An exciton on an ionized donor in a trap: a lower bound from the local energy, built term by term

Particles 1 and 2 move with masses 1 and 4 and charges −1 and 1, around a fixed particle 3 of charge 1. The distances of 1 and 2 from 3 are a and b, and from each other u. Throughout, ∇² stands for Σ∇ᵢ²/mᵢ and ∇f·∇g for Σ∇ᵢf·∇ᵢg/mᵢ, summed over the moving particles. Harmonic traps of frequencies 2 and 0.5 pull 1 and 2 towards 3. E is the ground-state energy. In units with ħ = 1, in which the Coulomb energy of unit charges at unit distance is 1,
  H = −∇²/2 + V, with V = −1/a + 1/b − 1/u + 2a² + b²/2.
A large variational calculation gives E ≈ 2.12396 (computed). The task is to prove a lower bound without a basis set.

The configurations are |a − b| ≤ u ≤ a + b. The cosines of the triangle's angles at 1, 2 and 3 are c₁ = (a² + u² − b²)/(2au), c₂ = (b² + u² − a²)/(2bu) and c = (a² + b² − u²)/(2ab). The lowest state is unique and has no nodes, so it is a function of a, b and u. With Δ = ∇²,
  |∇a|² = 1, |∇b|² = 1/4, |∇u|² = 5/4, ∇a·∇b = 0, ∇a·∇u = c₁, ∇b·∇u = c₂/4, Δa = 2/a, Δb = 1/(2b), Δu = 5/(2u).

The local energy of φ = exp(−S) is
  W = Hφ/φ = V + ΔS/2 − |∇S|²/2.
For any state ψ of this form, integration by parts gives ⟨ψ|H − W|ψ⟩ = ∫|∇ψ − ψ∇φ/φ|²/2 ≥ 0, so E ≥ inf W (Barta's inequality). Here S must be finite inside the region. It may have cusps, but no kink across a surface, which would add a delta function to W. W is concave in the coefficients of S, so optimizing them is a convex problem with one constraint for each configuration, and only a few constraints are active. Adding a multiple of f to S changes W at the rate Δf/2 − ∇S·∇f. It can raise the best bound by at most its coefficient times the sum of these rates, weighted by the active constraints' Lagrange multipliers. Limits are for ε → 0⁺. Where W diverges, the constraint is that its leading coefficient is not negative, and the rates are those of that coefficient. The rates use the printed coefficients. Multipliers and optimized values are only computed. The multipliers add up to 1, apart from those where W diverges, and negligible ones are left out. “Proved” means that W ≥ the bound, with its denominators cleared, was verified rigorously for all configurations by Bernstein subdivision. Proved bounds are rounded down, and the gaps and their percentages come from the bounds and E as printed.

Start with S = αa + βb + γu + δa² + ηb², for which
  W = (α − 1)/a + (β + 4)/(4b) + (5γ − 4)/(4u) − 5γ²/8 + 3δ + 3η/4 + 2a² + b²/2 − (α + 2δa)²/2 − (β + 2ηb)²/8 − γc₁(α + 2δa) − γc₂(β + 2ηb)/4.
With η = 1, δ = 0.5, γ = 0.8, β = −1.7 and α = 1, E ≥ 1 is proved, which leaves a gap of 1.1 to the computed E.
At the optimum, the active constraints are:
  (1) a = 0.61, b = 1.1, u = 1.71 (in line on opposite sides of 3): multiplier 0.88
  (2) a = 0.69, b = 0.62, u = 0.07 (in line on the same side of 3): multiplier 0.12
  (3) a = ε, b = 1 + ε, u = 1 (particle 1 at 3, in line on the same side of 3): εW → α − 1, multiplier 0.8
  (4) a = 1, b = 1/ε + 1, u = 1/ε (particle 2 far away, in line on the same side of 3): ε²W → 1/2 − η²/2, multiplier 0.17

Each new term comes from a scan of simple ones, with constants sized from the variational wave function. Every candidate in turn is added, with all the coefficients roughly optimized, and one is picked by how much of the gap it closes, with a penalty for a long Δf. The other candidates shown are sampled afterwards, favouring those that gain, but leaving out any that beat it or nearly tie. Pairs of the candidates shown are tried too, though some may be skipped. A pair is kept only if it looks clearly better than those tried that include the term picked and have no tiny coefficient. The search also tries dropping a term that it added earlier, or changing any constant in it. These tries are reported only when they are adopted.

Round 1. About 200 candidates are tried for a term ζf, including these:
  f = u²/(3 + u), Δf = 15/(2(3 + u)) − 15u/(2(3 + u)²) + 5u²/(2(3 + u)³).
  f = ln(1 + a + b + u), Δf = 2/(a(1 + a + b + u)) + 1/(2b(1 + a + b + u)) + 5/(2u(1 + a + b + u)) − (5 + 4c₁ + c₂)/(2(1 + a + b + u)²).
  f = ln(0.5 + a² + u²), Δf = (27 + 22a² + 16b² + 18u²)/(1 + 2a² + 2u²)².
  f = ln(2 + a² + u²), Δf = (54 + 11a² + 8b² + 9u²)/(2(2 + a² + u²)²).
With all the coefficients optimized again:
  f | rates at (1), (2), (3), (4) | weighted sum | best ζ | bound
  u²/(3 + u) | −1.1, 1.1, 0, 0 | −0.84 | −1.6 | 1.41
  ln(1 + a + b + u) | −0.78, 5.8, 0.33, 0 | 0.27 | no gain (meaning under about 1% of what is left to gain)
  ln(0.5 + a² + u²) | −2.3, 1.8, 0, 0 | −1.8 | −0.27 | 1.35
  ln(2 + a² + u²) | −1.5, 0.99, 0, 0 | −1.2 | −0.81 | 1.61
Keep ln(2 + a² + u²), so that S = αa + βb + γu + δa² + ηb² + ζ ln(2 + a² + u²).
With ζ = −0.8, η = 0.7, δ = 0.7, γ = 0.93, β = −0.2 and α = 1.05, E ≥ 1.58 is proved, which leaves a gap of 0.54.
At the optimum, the active constraints are:
  (1) a = 0.35, b = 0.73, u = 0.78 (85° apart as seen from 3): multiplier 0.43
  (2) a = 1, b = 1.6, u = 2.6 (in line on opposite sides of 3): multiplier 0.27
  (3) a = 0.84, b = 0.62, u = 0.22 (in line on the same side of 3): multiplier 0.22
  (4) a = 0.22, b = 0.73, u = 0.95 (in line on opposite sides of 3): multiplier 0.08

Round 2. About 200 candidates are tried for a term κf, including these:
  f = ln(0.1 + (a − b)²), Δf = 4(a − b)/(a(0.1 + (a − b)²)) − (a − b)/(b(0.1 + (a − b)²)) + 5/(2(0.1 + (a − b)²)) − 5(a − b)²/(0.1 + (a − b)²)².
  f = au/(a + b + u), Δf = (a⁴ + 10a³b − 2a³u + 13a²b² − a²u² − 8ab²u − 4b⁴ + 12b²u² + 8bu³)/(4abu(a + b + u)²).
  f = (u − a)²/(3 + b), Δf = −4(u − a)/(a(3 + b)) + 5(u − a)/(u(3 + b)) + (9 − 8c₁)/(2(3 + b)) − (u − a)²/(2b(3 + b)²) − c₂(u − a)/(3 + b)² + (u − a)²/(2(3 + b)³).
  f = (b − u)²/(0.5 + b + u)², Δf = (b − u)/(b(0.5 + b + u)²) − 5(b − u)/(u(0.5 + b + u)²) + (3 − c₂)/(0.5 + b + u)² − (b − u)²/(b(0.5 + b + u)³) − 5(b − u)²/(u(0.5 + b + u)³) + 8(b − u)/(0.5 + b + u)³ + 3(3 + c₂)(b − u)²/(0.5 + b + u)⁴.
  f = ln(3 + u), Δf = 5/(2u(3 + u)) − 5/(4(3 + u)²).
With all the coefficients optimized again:
  f | rates at (1), (2), (3), (4) | weighted sum | best κ | bound
  ln(0.1 + (a − b)²) | −5.0, 1.9, −2.4, −9.6 | −2.9 | −0.0080 | 1.63
  au/(a + b + u) | 0.35, −0.96, 1.2, 1.2 | 0.25 | 0.52 | 1.70
  (u − a)²/(3 + b) | 0.16, −0.72, −1.5, −1.3 | −0.56 | −0.37 | 1.73
  (b − u)²/(0.5 + b + u)² | 0.24, −0.14, 0.27, 0.081 | 0.13 | no gain
  ln(3 + u) | 0.047, −0.55, 0.90, −0.20 | 0.054 | 2.2 | 1.68
Some of their pairs, including the one that looked best, as κf + νg:
  f | g | best κ, ν | bound
  (u − a)²/(3 + b) | ln(3 + u) | −0.32, 0.98 | 1.76
  au/(a + b + u) | (u − a)²/(3 + b) | 0.32, −0.30 | 1.76
  ln(0.1 + (a − b)²) | (b − u)²/(0.5 + b + u)² | −0.0079, 0.027 | 1.63
  au/(a + b + u) | ln(3 + u) | 0.74, 2.3 | 1.81
Keep au/(a + b + u) and ln(3 + u), so that S = αa + βb + γu + δa² + ηb² + ζ ln(2 + a² + u²) + κau/(a + b + u) + ν ln(3 + u).
With ν = 2.3, κ = 0.7, ζ = −0.3, η = 1, δ = 0.72, γ = −0.05, β = −0.6 and α = 0.71, E ≥ 1.79 is proved, which leaves a gap of 0.33.
At the optimum, the active constraints are:
  (1) a = 0.41, b = 0.84, u = 0.79 (69° apart as seen from 3): multiplier 0.4
  (2) a = 0.66, b = 1.2, u = 1.86 (in line on opposite sides of 3): multiplier 0.27
  (3) a = 1.1, b = 0.72, u = 0.38 (in line on the same side of 3): multiplier 0.26
  (4) a = 0.18, b = 0.57, u = 0.39 (in line on the same side of 3): multiplier 0.07
  (5) a = 1, b = 1/ε + 1, u = 1/ε (particle 2 far away, in line on the same side of 3): ε²W → 1/2 − η²/2, multiplier 0.16

Round 3. About 190 candidates are tried for a term τf, including these:
  f = abu/(1 + a + b + u)³.
  f = b(u − a)/(0.5 + a + u).
  f = (a − b)², Δf = 15/2 − a/b − 4b/a.
  f = a²/(2 + b + u)², Δf = 6/(2 + b + u)² − a²/(b(2 + b + u)³) − 5a²/(u(2 + b + u)³) − 8ac₁/(2 + b + u)³ + 3a²(3 + c₂)/(2 + b + u)⁴.
  f = (u − a)²/(5 + a + u), Δf = −4(u − a)/(a(5 + a + u)) + 5(u − a)/(u(5 + a + u)) + (9 − 8c₁)/(2(5 + a + u)) − 2(u − a)²/(a(5 + a + u)²) − 5(u − a)²/(2u(5 + a + u)²) − (u − a)/(5 + a + u)² + (9 + 8c₁)(u − a)²/(2(5 + a + u)³).
  f = ab/(a + b), Δf = a/(2b(a + b)) + 2b/(a(a + b)) − a/(a + b)² − 4b/(a + b)² + 5ab/(2(a + b)³).
With all the coefficients optimized again:
  f | rates at (1), (2), (3), (4), (5) | weighted sum | best τ | bound
  abu/(1 + a + b + u)³ | −0.0091, −0.017, −0.020, 0.041, 0 | −0.011 | −12 | 1.89
  b(u − a)/(0.5 + a + u) | −0.17, 0.0053, −0.019, −1.6, 0 | −0.18 | −0.089 | 1.82
  (a − b)² | 0.38, 1.6, −0.62, −2.5, −1 | 0.088 | no gain
  a²/(2 + b + u)² | 0.13, 0.0041, −0.54, 0.34, 0 | −0.063 | −2.1 | 1.90
  (u − a)²/(5 + a + u) | 0.27, −0.33, −0.45, 0.63, 0 | −0.054 | −0.26 | 1.82
  ab/(a + b) | 0.038, −0.55, −0.33, 2.1, 0 | −0.072 | −0.24 | 1.82
Keep a²/(2 + b + u)², so that S = αa + βb + γu + δa² + ηb² + ζ ln(2 + a² + u²) + κau/(a + b + u) + ν ln(3 + u) + τa²/(2 + b + u)².
With τ = −2, ν = 2.8, κ = 0.3, ζ = −0.12, η = 1, δ = 0.83, γ = −0.28, β = −0.74 and α = 0.851, E ≥ 1.89 is proved, which leaves a gap of 0.23.
At the optimum, the active constraints are:
  (1) a = 0.57, b = 0.76, u = 0.69 (61° apart as seen from 3): multiplier 0.56
  (2) a = 0.83, b = 1.08, u = 1.65 (119° apart as seen from 3): multiplier 0.33
  (3) a = 1.22, b = 0.85, u = 0.37 (in line on the same side of 3): multiplier 0.07
  (4) a = 0.2, b = 0.38, u = 0.18 (in line on the same side of 3): multiplier 0.03
  (5) a = 0.03, b = 0.5, u = 0.53 (in line on opposite sides of 3): multiplier 0.01
  (6) a = 1, b = 1/ε + 1, u = 1/ε (particle 2 far away, in line on the same side of 3): ε²W → 1/2 − η²/2, multiplier 0.2
  (7) a = ε, b = ε + ε², u = ε² (both at 3, in line on the same side of 3): ε²W → 5γ/4 + 5κ/8 + 5ν/12 − 1, multiplier 0.0084

Round 4. About 180 candidates are tried for a term ξf, including these:
  f = a²/(0.5 + a), Δf = 6/(0.5 + a) − 6a/(0.5 + a)² + 2a²/(0.5 + a)³.
  f = (a − b)/(0.5 + a + b), Δf = −(a − 4b + 6a² − 24b² + 8a³ − 32b³)/(ab(1 + 2a + 2b)³).
  f = (b − u)²/(5 + b + u)³, Δf = (b − u)/(b(5 + b + u)³) − 5(b − u)/(u(5 + b + u)³) + (3 − c₂)/(5 + b + u)³ − 3(b − u)²/(2b(5 + b + u)⁴) − 15(b − u)²/(2u(5 + b + u)⁴) + 12(b − u)/(5 + b + u)⁴ + 6(3 + c₂)(b − u)²/(5 + b + u)⁵.
  f = ln(0.5 + a + u), Δf = 2/(a(0.5 + a + u)) + 5/(2u(0.5 + a + u)) − (9 + 8c₁)/(4(0.5 + a + u)²).
  f = (u − a)²/(0.5 + a + u), Δf = −4(u − a)/(a(0.5 + a + u)) + 5(u − a)/(u(0.5 + a + u)) + (9 − 8c₁)/(2(0.5 + a + u)) − 2(u − a)²/(a(0.5 + a + u)²) − 5(u − a)²/(2u(0.5 + a + u)²) − (u − a)/(0.5 + a + u)² + (9 + 8c₁)(u − a)²/(2(0.5 + a + u)³).
  f = ln(5 + b² + u²), Δf = (45 + a² + 7b² + 3u²)/(5 + b² + u²)².
With all the coefficients optimized again:
  f | best ξ | bound
  a²/(0.5 + a) | −0.056 | 1.907
  (a − b)/(0.5 + a + b) | no gain
  (b − u)²/(5 + b + u)³ | 22 | 1.937
  ln(0.5 + a + u) | no gain
  (u − a)²/(0.5 + a + u) | no gain
  ln(5 + b² + u²) | 2.1 | 1.956
Keep ln(5 + b² + u²), so that S = αa + βb + γu + δa² + ηb² + ζ ln(2 + a² + u²) + κau/(a + b + u) + ν ln(3 + u) + τa²/(2 + b + u)² + ξ ln(5 + b² + u²).
With ξ = 2, τ = −1.6, ν = 8.4, κ = 0.3, ζ = −0.36, η = 1, δ = 0.868, γ = −2.13, β = −1.3 and α = 0.856, E ≥ 1.953 is proved, which leaves a gap of 0.17.

So far, S = 0.856a − 1.3b − 2.13u + 0.868a² + b² − 0.36 ln(2 + a² + u²) + 0.3au/(a + b + u) + 8.4 ln(3 + u) − 1.6a²/(2 + b + u)² + 2 ln(5 + b² + u²)
gives E ≥ 1.953. The gap is 15% of the first one. Optimized, all the terms give 1.956, and leaving out one that was added earlier would give:
  without ln(2 + a² + u²): 1.88
  without au/(a + b + u): 1.926
  without ln(3 + u): 1.82
  without a²/(2 + b + u)²: 1.89

The search went further. Those steps are left out, as each gained little or was not proved, but they did lead to a better bound. The best one proved is E ≥ 1.978, which leaves a gap of 0.15, and comes from
  S = 0.87a − 2.58b − 1.584u + 0.86a² + 0.95b² − 0.45 ln(2 + a² + u²) + 0.3au/(a + b + u) + 7 ln(3 + u) − 1.4a²/(2 + b + u)² + 1.6 ln(5 + b² + u²) + 2b²/(1 + b).